Choosing moments to bound the energy of a seven-site cluster with 14 bonds in the Hubbard model

The seven sites have one orbital each, and the 14 bonds are 1–2–3–4–5, 6–7, 1–4, 1–5, 1–6, 1–7, 2–4, 2–5, 2–6, 2–7 and 3–6. The Hamiltonian is H = −t Σ hᵢⱼ + U Σ nᵢ↑nᵢ↓, where hᵢⱼ = Σσ (c†ᵢσ cⱼσ + h.c.) hops along a bond. Here t = 1 and U = 3, so energies are in units of t.

E₀ is the lowest energy of this finite lattice model with four electrons. Which of 11 families of constraints raise a lower bound on it most?

Bounds are rounded outwards (lower ones down, upper ones up), and in the table of candidates, shares between 1.5% and 2% are rounded down. Unless stated otherwise, gaps and percentages come from the printed numbers.

The one-electron levels are −4.201, −1, −0.545, 1 (twice), 1.747 and 2, so four free electrons close a shell below a gap of 0.455, at a total of −10.40. With the interaction, the best determinant found, with Sᶻ = 1, gives E₀ ≤ −8.8097, and a Lanczos vector of spin 1 over 441 determinants gives E₀ ≤ −9.0127. Their difference, 0.2030, serves as the correlation energy.

A ground state makes the matrix ⟨A†B⟩ positive semidefinite for A, B in any list of operators, and has ⟨A†(Σnᵢ − 4)⟩ = 0, so the least ⟨H⟩ under these conditions is a lower bound. The first list has 1, cᵢσ, nᵢ, nᵢ↑nᵢ↓, cᵢ↑cᵢ↓, the spins Sᵢ and their adjoints. Averaging over spin rotations and the symmetry (4↔6, 5↔7) leaves 99 unknown moments, and the bound is −10.4030, which up to rounding is no better than dropping the interaction. No state has the optimal moments found. They make site 4 empty, single and double with probabilities p₀ = 0.228, p₁ = 0.772 and p₂ = 0.000, for which Cauchy–Schwarz limits √(⟨h₁₄⟩² + ⟨h₂₄⟩² + ⟨h₃₄⟩² + ⟨h₄₅⟩²) to √(8p₁)(√p₀ + √p₂) = 1.19, yet they have √(0.654² + 0.737² + 0.435² + 1.461²) = 1.82.

At site 3 the equations of motion are
  [c₃↑, H] = −c₂↑ − c₄↑ − c₆↑ + 3n₃↓c₃↑,
  [n₃↓c₃↑, H] = 3n₃↓c₃↑ − (n₃↓c₂↑ − S⁻₃c₂↓ + c†₂↓c₃↑c₃↓) − (n₃↓c₄↑ − S⁻₃c₄↓ + c†₄↓c₃↑c₃↓) − (n₃↓c₆↑ − S⁻₃c₆↓ + c†₆↓c₃↑c₃↓).
They suggest some of these 11 candidates, each taken together with adjoints, spin-rotated images and i ↔ j:
- Hubbard operators: nᵢ↓cᵢ↑ on the 7 sites
- bond hops: c†ᵢσ cⱼσ′ on the 14 bonds
- bond pairs: cᵢσ cⱼσ′ on the 14 bonds
- spin-dressed electrons: Sᶻᵢcⱼ↑ + S⁻ᵢcⱼ↓ on the 14 bonds
- charge-dressed electrons: nᵢcⱼ↑ on the 14 bonds
- pair-dressed holes: c†ⱼ↓cᵢ↑cᵢ↓ on the 14 bonds
- electron triples: cᵢ↑cᵢ↓cⱼ↑ on the 14 bonds
- spin-dressed Hubbard operators: Sᶻᵢ(nⱼ↓ − ½)cⱼ↑ + S⁻ᵢ(nⱼ↑ − ½)cⱼ↓ on the 14 bonds
- distant pair dressings: c†ₖ↓cᵢ↑cᵢ↓ on the 7 pairs i, k two bonds apart
- distant hops: c†ᵢσ cₖσ′ on the 7 pairs i, k two bonds apart
- two-site density matrices: ρ ⪰ 0 on the 14 bonds

Each round tries every candidate left. The table gives the share of the remaining gap that it closes, and the best is kept. A row ends when its family is kept. We stop after six rounds. Figures for sets whose bounds aren't printed use unrounded values.

candidate | round 1 | round 2 | round 3 | round 4 | round 5 | round 6
Hubbard operators | 54%
bond hops | 51% | 32% | 11% | 9% | 6% | 4%
bond pairs | 21% | 9% | 0% | 0% | 4% | 15%
spin-dressed electrons | 0% | 69%
charge-dressed electrons | 20% | 30% | 28% | 22%
pair-dressed holes | 48% | 20% | 15% | 10% | 24%
electron triples | 0% | 0% | 1% | 1% | 0.4% | 3%
spin-dressed Hubbard operators | 0% | 29% | 30%
distant pair dressings | 4% | 29% | 6% | 6% | 19% | 35%
distant hops | 1% | 2% | 1% | 1.5% | 5% | 4%
two-site density matrices | 29% | 14% | 4% | 3% | 5% | 3%

round | added | moments | largest block | seconds for the kept set | E₀ ≥ | gap/correlation energy
1 | Hubbard operators | 136 | 10 | 0.06 | −9.6567 | 317%
2 | spin-dressed electrons | 419 | 26 | 0.2 | −9.2153 | 100%
3 | spin-dressed Hubbard operators | 848 | 42 | 1.0 | −9.1539 | 70%
4 | charge-dressed electrons | 1464 | 57 | 2.8 | −9.1234 | 55%
5 | pair-dressed holes | 2246 | 73 | 6.1 | −9.0966 | 41%
6 | distant pair dressings | 2635 | 81 | 10 | −9.0676 | 27%

The spin-dressed electrons work together with the Hubbard operators: they raise the bound by under 0.001 in round 1, but by 0.4414 in round 2. Once the Hubbard operators are in, the gain from pair-dressed holes falls from 0.663 to 0.127. Leaving one family out of the final set multiplies its gap by 2.5 (Hubbard operators), 2.8 (spin-dressed electrons), 1.19 (spin-dressed Hubbard operators), 1.64 (charge-dressed electrons), 1.64 (pair-dressed holes) and 1.53 (distant pair dressings).

Here are some uncertified moments of the optima found, beside the symmetry-averaged trial state's. Spin correlations are left out where the energy needn't fix them yet.

moment | round 1 | round 2 | round 6 | trial state
⟨n₁⟩ | 0.538 | 0.496 | 0.513 | 0.539
⟨n₂⟩ | 0.486 | 0.501 | 0.507 | 0.508
⟨n₃⟩ | 0.581 | 0.546 | 0.619 | 0.740
⟨n₄⟩ | 0.597 | 0.610 | 0.582 | 0.538
⟨n₅⟩ | 0.601 | 0.619 | 0.598 | 0.568
⟨n₁↑n₁↓⟩ | 0.021 | 0.031 | 0.039 | 0.045
⟨n₂↑n₂↓⟩ | 0.038 | 0.042 | 0.043 | 0.044
⟨n₃↑n₃↓⟩ | 0.008 | 0.015 | 0.022 | 0.031
⟨n₄↑n₄↓⟩ | 0.015 | 0.040 | 0.039 | 0.034
⟨n₅↑n₅↓⟩ | 0.012 | 0.029 | 0.031 | 0.027
⟨h₁₂⟩ | 0.805 | 0.861 | 0.858 | 0.846
⟨h₁₄⟩ | 0.550 | 0.556 | 0.543 | 0.524
⟨h₁₅⟩ | 0.769 | 0.699 | 0.732 | 0.793
⟨h₂₃⟩ | 0.705 | 0.658 | 0.628 | 0.616
⟨h₂₄⟩ | 0.734 | 0.719 | 0.727 | 0.741
⟨S₁·S₂⟩ | – | −0.085 | −0.085 | −0.084
⟨S₁·S₄⟩ | – | −0.045 | −0.035 | −0.021
⟨S₁·S₅⟩ | – | −0.051 | −0.064 | −0.059
⟨S₂·S₃⟩ | – | −0.048 | −0.046 | −0.053

The mean occupations per one-electron orbital, each rounded on its own, are:

level | round 1 | round 2 | round 6 | trial state
−4.201 | 1.986 | 1.964 | 1.962 | 1.966
−1.000 | 1.276 | 1.359 | 1.205 | 0.995
−0.545 | 0.734 | 0.632 | 0.776 | 0.995
1.000 | 0.001 | 0.017 | 0.019 | 0.012
1.747 | 0.002 | 0.006 | 0.011 | 0.010
2.000 | 0.0003 | 0.006 | 0.010 | 0.010

With the multipliers checked in interval arithmetic, the families kept give −9.0676 ≤ E₀ ≤ −9.0127. For other values of U, here is the bracket with the first list and Hubbard operators, and the share of it that one more family closes.

U | −8 | −2 | 1 | 2 | 4 | 8 | 16
E₀ ≤ | −19.838 | −11.990 | −9.820 | −9.355 | −8.789 | −8.171 | −7.584
E₀ ≥ | −20.584 | −12.273 | −9.975 | −9.789 | −9.547 | −9.218 | −8.852
bond hops | 2% | 13% | 49% | 36% | 32% | 30% | 27%
bond pairs | 0% | 0% | 1% | 7% | 11% | 11% | 9%
spin-dressed electrons | 11% | 28% | 76% | 72% | 70% | 70% | 67%
charge-dressed electrons | 42% | 38% | 46% | 33% | 31% | 33% | 36%
pair-dressed holes | 18% | 21% | 36% | 24% | 19% | 17% | 14%
electron triples | 0% | 0% | 0% | 0% | 0% | 0% | 0%
spin-dressed Hubbard operators | 9% | 8% | 34% | 30% | 31% | 37% | 47%
distant pair dressings | 14% | 29% | 42% | 32% | 29% | 25% | 16%
distant hops | 0% | 0% | 0% | 1% | 3% | 5% | 4%
two-site density matrices | 7% | 3% | 9% | 11% | 16% | 17% | 14%